Weighted Anderson clusters for the spin-(½, 2, ½) Heisenberg three-leg ladder

Each cell n ∈ ℤ has spins aₙ, bₙ and cₙ of lengths ½, 2 and ½ (ħ = 1), and

H = Σₙ [aₙ·aₙ₊₁ + bₙ·bₙ₊₁ + cₙ·cₙ₊₁ + 0.75 (aₙ·bₙ + bₙ·cₙ)].

Bound the ground-state energy per cell, e, by sharing each coupling among its copies in a finite cluster, equally and then optimally.

Gaps and percentage ranges come from the printed, rounded bounds, and the ranges are rounded outwards (lower ends down, upper ends up).

If the translates of K add up to H, then e is at least K's lowest level. All bounds are verified and rounded outwards. On the consecutive sites a₁, b₁, c₁, a₂, b₂, c₂ (written a₁…c₂), equal shares give

K = a₁·a₂ + b₁·b₂ + c₁·c₂ + (3/8) (a₁·b₁ + a₂·b₂ + b₁·c₁ + b₂·c₂).

The lowest sectors of K begin at −8.3261 for total spin 0 (6 multiplets), −7.649 for 1 (14), −6.420 for 2 (16) and −4.601 for 3 (15). So e ≥ −8.327.

On b₁…b₃, equal shares give

K = a₂·a₃ + (1/2) (b₁·b₂ + b₂·b₃) + c₁·c₂ + (3/8) (a₂·b₂ + a₃·b₃ + b₁·c₁ + b₂·c₂).

The lowest sectors of K begin at −5.373 for total spin 0 (16 multiplets), −6.426 for 1 (45), −7.478 for 2 (62) and −6.334 for 3 (61). So e ≥ −7.478.

The lowest multiplet has ⟨a₂·b₂⟩ = −1.00 and ⟨a₃·b₃⟩ = −1.14; ⟨b₁·c₁⟩ = −1.14 and ⟨b₂·c₂⟩ = −1.00. To first order, moving part of a positive coupling to a copy with a higher mean raises the level. Optimizing and rounding gives

K = a₂·a₃ + 0.5 b₁·b₂ + 0.5 b₂·b₃ + c₁·c₂ + 0.6 a₂·b₂ + 0.15 a₃·b₃ + 0.1 b₁·c₁ + 0.65 b₂·c₂.

The lowest sectors of K begin at −6.419 for total spin 1, −7.445 for 2, −6.712 for 3 and −5.727 for 4. So e ≥ −7.445.

Matrix-product states of bond dimension χ give e ≤ −6.654 (χ = 2), −6.806 (χ = 4), −6.919 (χ = 8), −6.961 (χ = 16), −6.975 (χ = 32) and −6.978 (χ = 48). For 8 of the 13 clusters tried, picked by their results, the table has the lower bound with equal shares, that level's total spin, and the bound with optimized shares. A gap is the distance to −6.978 as a fraction of |e| ≈ 6.978.

cluster | spins | states | equal shares | total spin | gap | optimized | gap | time
a₁…c₂ | 6 | 400 | −8.327 | 0 | 19% | −8.327 | 19% | 0.02 s
b₁…b₃ | 7 | 2000 | −7.478 | 2 | 7.2% | −7.445 | 6.7% | 0.08 s
c₁…a₄ | 8 | 1600 | −8.047 | 0 | 15% | −8.016 | 15% | 0.1 s
a₁…b₃ | 8 | 4000 | −7.451 | 3/2 | 6.8% | −7.370 | 5.6% | 0.2 s
b₁…c₃ | 8 | 4000 | −7.451 | 3/2 | 6.8% | −7.370 | 5.6% | 0.2 s
b₁…a₄ | 9 | 8000 | −7.357 | 2 | 5.4% | −7.291 | 4.5% | 0.4 s
a₁…a₄ | 10 | 16000 | −7.380 | 3/2 | 5.8% | −7.275 | 4.3% | 1 s
c₁…c₄ | 10 | 16000 | −7.380 | 3/2 | 5.8% | −7.275 | 4.3% | 1 s

So −7.275 ≤ e ≤ −6.978. The lower bound comes from the row c₁…c₄, whose shares are listed below. On a₁…b₃ optimizing gains 0.081. With the rest kept equal, reweighting aₙ·aₙ₊₁ and bₙ·bₙ₊₁ alone recovers 0.3% of the unrounded gain; aₙ·bₙ and bₙ·cₙ alone, over 99.9% (separate gains need not add up).

On c₁…c₄, the rounded shares below, listed from left to right, prove e ≥ −7.275. At the optimum, some state of the lowest level gives all copies of a term one mean. The means are uncertified.

term | copies' means at equal shares | new shares | common mean at the optimum | trial state
aₙ·aₙ₊₁ | −0.41, −0.41 | 0.51, 0.49 | −0.380 | −0.345
bₙ·bₙ₊₁ | −4.89, −4.88 | 0.51, 0.49 | −4.796 | −4.562
cₙ·cₙ₊₁ | −0.39, −0.34, −0.38 | 0.22, 0.49, 0.29 | −0.359 | −0.345
aₙ·bₙ | −1.23, −0.97, −1.23 | 0.04, 0.71, 0 | −1.161 | −1.151
bₙ·cₙ | −1.16, −1.02, −1.27 | 0.15, 0.61, −0.01 | −1.158 | −1.151

The classical energy is −6, so fluctuations deepen it by 16.3 to 21.3%. Linear spin-wave theory gives −6.9391, above [−7.275, −6.978].

With coupling J on aₙ·bₙ and bₙ·cₙ, the cluster b₁…b₃ has these rounded best shares. The upper bounds use χ ≤ 16.

J | equal-share bound | shares of bₙ·bₙ₊₁ | aₙ·bₙ | bₙ·cₙ | e ≥ | e ≤
0.375 | −6.788 | 0.5, 0.5 | 21/64, 3/64 | 3/64, 21/64 | −6.774 | −6.157
1.125 | −8.345 | 0.5, 0.5 | 1, 0.125 | 0.25, 0.875 | −8.302 | −7.866
1.5 | −9.296 | 0.5, 0.5 | 1.25, 0.25 | 0.25, 1.25 | −9.244 | −8.827
2.25 | −11.320 | 0.5, 0.5 | 1.75, 0.5 | 0.5, 1.75 | −11.261 | −10.851